A sum of squares for free fermions on a graph of five sites and five bonds

The c are fermion operators, and n = c†c. There are N particles. Enclose the lowest eigenvalue E₀ of
  (a) H = −n₃ − 2n₄ − n₅ − (c†₁c₂ + c†₁c₃ + c†₂c₃ + 3c†₃c₄ + 3c†₄c₅ + h.c.); N = 3
  (b) H = −2n₁ − 2n₂ − (2c†₁c₂ + 3c†₁c₃ + 3c†₂c₃ − 2c†₃c₄ + 2c†₄c₅ + h.c.); N = 3

Bounds are rounded outwards (lower ones down, upper ones up). Unless stated otherwise, percentages come from the rounded numbers as printed.

(a) The aim is to write the energy as a constant plus squares A†A, whose means cannot be negative. H is unchanged by complex conjugation and the site permutation (1 2). Average the ground state over the group that these generate, and write ≃ between operators that then have equal means. Then H ≃ −n₃ − 2n₄ − n₅ − 2c†₁c₂ − 4c†₁c₃ − 6c†₃c₄ − 6c†₄c₅. Take
  A₁ = 3c₁ − 6c₂ + 6c₃ − 7c₄ + 5c₅
    A₁†A₁ = 9n₁ + 36n₂ + 36n₃ + 49n₄ + 25n₅ − (18c†₁c₂ − 18c†₁c₃ + 21c†₁c₄ − 15c†₁c₅ + 36c†₂c₃ − 42c†₂c₄ + 30c†₂c₅ + 42c†₃c₄ − 30c†₃c₅ + 35c†₄c₅ + h.c.) ≃ 45n₁ + 36n₃ + 49n₄ + 25n₅ − 36c†₁c₂ − 36c†₁c₃ + 42c†₁c₄ − 30c†₁c₅ − 84c†₃c₄ + 60c†₃c₅ − 70c†₄c₅
  A₂ = 2c†₁ + 2c†₂ + 5c†₃ + 5c†₄ + 2c†₅
    A₂†A₂ = 62 − 4n₁ − 4n₂ − 25n₃ − 25n₄ − 4n₅ − (4c†₁c₂ + 10c†₁c₃ + 10c†₁c₄ + 4c†₁c₅ + 10c†₂c₃ + 10c†₂c₄ + 4c†₂c₅ + 25c†₃c₄ + 10c†₃c₅ + 10c†₄c₅ + h.c.) ≃ 62 − 8n₁ − 25n₃ − 25n₄ − 4n₅ − 8c†₁c₂ − 40c†₁c₃ − 40c†₁c₄ − 16c†₁c₅ − 50c†₃c₄ − 20c†₃c₅ − 20c†₄c₅
  A₃ = 2c†₁ + 2c†₂ − 5c†₄ − 5c†₅
    A₃†A₃ = 58 − 4n₁ − 4n₂ − 25n₄ − 25n₅ − (4c†₁c₂ − 10c†₁c₄ − 10c†₁c₅ − 10c†₂c₄ − 10c†₂c₅ + 25c†₄c₅ + h.c.) ≃ 58 − 8n₁ − 25n₄ − 25n₅ − 8c†₁c₂ + 40c†₁c₄ + 40c†₁c₅ − 50c†₄c₅
  (Σn − 3) ≃ −3 + 2n₁ + n₃ + n₄ + n₅, whose mean is 0
Let W = 2A₁†A₁ + 6A₂†A₂ + 4A₃†A₃ − 5(Σn − 3), and compare it with the energy term by term:
operator | coefficient in W | in 80H
c†₁c₂ | 2·(−36) + 6·(−8) + 4·(−8) = −152 | −160
c†₁c₃ | 2·(−36) + 6·(−40) = −312 | −320
c†₃c₄ | 2·(−84) + 6·(−50) = −468 | −480
c†₄c₅ | 2·(−70) + 6·(−20) + 4·(−50) = −460 | −480
n₃ | 2·36 + 6·(−25) − 5 = −83 | −80
n₄ | 2·49 + 6·(−25) + 4·(−25) − 5 = −157 | −160
n₅ | 2·25 + 6·(−4) + 4·(−25) − 5 = −79 | −80
n₁ | 2·45 + 6·(−8) + 4·(−8) − 5·2 = 0 | 0
c†₁c₄ | 2·42 + 6·(−40) + 4·40 = 4 | 0
c†₁c₅ | 2·(−30) + 6·(−16) + 4·40 = 4 | 0
c†₃c₅ | 2·60 + 6·(−20) = 0 | 0
1 | 6·62 + 4·58 − 5·(−3) = 619 | 0
So 80H ≃ W − 619 + 3n₃ − 3n₄ − n₅ − 8c†₁c₂ − 8c†₁c₃ − 4c†₁c₄ − 4c†₁c₅ − 12c†₃c₄ − 20c†₄c₅. As ⟨W⟩ ≥ 0 and products of n's have means in [0, 1] and the other terms in [−½, ½], E₀ ≥ (−619 − 3 − 1 − 4 − 4 − 2 − 2 − 6 − 10)/80 = −8.1375.

For an upper bound, take the state (unnormalized; a ket lists its sites' occupations, and its own creation operators stand in the order of those sites):
  4|10110⟩ + 5|10101⟩ + 4|10011⟩ + 4|01110⟩ + 5|01101⟩ + 4|01011⟩ + 2|00111⟩ on sites 1, 2, 3, 4 and 5, with ⟨c†₁c₂⟩ = 57/118, ⟨c†₁c₃⟩ = ⟨c†₂c₃⟩ = 4/59, ⟨c†₃c₄⟩ = ⟨c†₄c₅⟩ = 20/59, ⟨n₃⟩ = ⟨n₅⟩ = 43/59, ⟨n₄⟩ = 34/59
This gives −2·(57/118) − 4·(4/59) − 12·(20/59) = −313/59 from the hopping and −2·(43/59) − 2·(34/59) = −154/59 from the site terms. So ⟨H⟩ = −467/59 ≤ −7.9152.

Hence −8.1375 ≤ E₀ ≤ −7.9152, a gap of 4.2% of the energy that the trial state gains by hopping (5.305). Numerically (uncertified) E₀ ≈ −7.9263, so the lower bound has 95% of the slack. Of the unrounded lower bound's slack in the ground state, in shares rounded to add up, the squares in turn hold 1%, under 1%, 1%, and the leftover terms 98%.

(b) Average as before. Then H ≃ −4n₁ − 4c†₁c₂ − 12c†₁c₃ + 4c†₃c₄ − 4c†₄c₅. Take
  A₁ = 3c₁ + 3c₂ − 7c₃ − 5c₄ + 3c₅
    A₁†A₁ = 9n₁ + 9n₂ + 49n₃ + 25n₄ + 9n₅ + (9c†₁c₂ − 21c†₁c₃ − 15c†₁c₄ + 9c†₁c₅ − 21c†₂c₃ − 15c†₂c₄ + 9c†₂c₅ + 35c†₃c₄ − 21c†₃c₅ − 15c†₄c₅ + h.c.) ≃ 18n₁ + 49n₃ + 25n₄ + 9n₅ + 18c†₁c₂ − 84c†₁c₃ − 60c†₁c₄ + 36c†₁c₅ + 70c†₃c₄ − 42c†₃c₅ − 30c†₄c₅
  A₂ = 3c†₂ + 4c†₃ − 7c†₄ − 6c†₅
    A₂†A₂ = 110 − 9n₂ − 16n₃ − 49n₄ − 36n₅ − (12c†₂c₃ − 21c†₂c₄ − 18c†₂c₅ − 28c†₃c₄ − 24c†₃c₅ + 42c†₄c₅ + h.c.) ≃ 110 − 9n₁ − 16n₃ − 49n₄ − 36n₅ − 24c†₁c₃ + 42c†₁c₄ + 36c†₁c₅ + 56c†₃c₄ + 48c†₃c₅ − 84c†₄c₅
  A₃ = 3c†₁ + 7c†₂ + 4c†₃ + c†₅
    A₃†A₃ = 75 − 9n₁ − 49n₂ − 16n₃ − n₅ − (21c†₁c₂ + 12c†₁c₃ + 3c†₁c₅ + 28c†₂c₃ + 7c†₂c₅ + 4c†₃c₅ + h.c.) ≃ 75 − 58n₁ − 16n₃ − n₅ − 42c†₁c₂ − 80c†₁c₃ − 20c†₁c₅ − 8c†₃c₅
  (Σn − 3) ≃ −3 + 2n₁ + n₃ + n₄ + n₅, whose mean is 0
Let W = 2A₁†A₁ + 3A₂†A₂ + 9A₃†A₃ + 97(Σn − 3):
operator | in W | in 80H
c†₁c₂ | 2·18 + 9·(−42) = −342 | −320
c†₁c₃ | 2·(−84) + 3·(−24) + 9·(−80) = −960 | −960
c†₃c₄ | 2·70 + 3·56 = 308 | 320
c†₄c₅ | 2·(−30) + 3·(−84) = −312 | −320
n₁ | 2·18 + 3·(−9) + 9·(−58) + 97·2 = −319 | −320
c†₁c₄ | 2·(−60) + 3·42 = 6 | 0
c†₁c₅ | 2·36 + 3·36 + 9·(−20) = 0 | 0
n₃ | 2·49 + 3·(−16) + 9·(−16) + 97 = 3 | 0
c†₃c₅ | 2·(−42) + 3·48 + 9·(−8) = −12 | 0
n₄ | 2·25 + 3·(−49) + 97 = 0 | 0
n₅ | 2·9 + 3·(−36) + 9·(−1) + 97 = −2 | 0
1 | 3·110 + 9·75 + 97·(−3) = 714 | 0
So 80H ≃ W − 714 − n₁ − 3n₃ + 2n₅ + 22c†₁c₂ − 6c†₁c₄ + 12c†₃c₄ + 12c†₃c₅ − 8c†₄c₅. Thus E₀ ≥ (−714 − 1 − 3 − 11 − 3 − 6 − 6 − 4)/80 = −9.35.

For an upper bound, take the state:
  3|11100⟩ − 7|11010⟩ − 6|11001⟩ − 3|10110⟩ − 3|10101⟩ + |10011⟩ + 3|01110⟩ + 3|01101⟩ − |01011⟩ on sites 1, 2, 3, 4 and 5, with ⟨c†₁c₂⟩ = −19/132, ⟨c†₁c₃⟩ = ⟨c†₂c₃⟩ = 13/44, ⟨c†₃c₄⟩ = −9/44, ⟨c†₄c₅⟩ = 5/11, ⟨n₁⟩ = ⟨n₂⟩ = 113/132
This gives −4·(−19/132) − 12·(13/44) + 4·(−9/44) − 4·(5/11) = −185/33 from the hopping and −4·(113/132) = −113/33 from the site terms. So ⟨H⟩ = −298/33 ≤ −9.0303.

Hence −9.35 ≤ E₀ ≤ −9.0303, a gap of 5.7% of the energy that the trial state gains by hopping (5.606). Numerically E₀ ≈ −9.0547, so the lower bound has 92% of the slack. The squares hold 2%, under 1%, 1%, and the leftover terms 97%.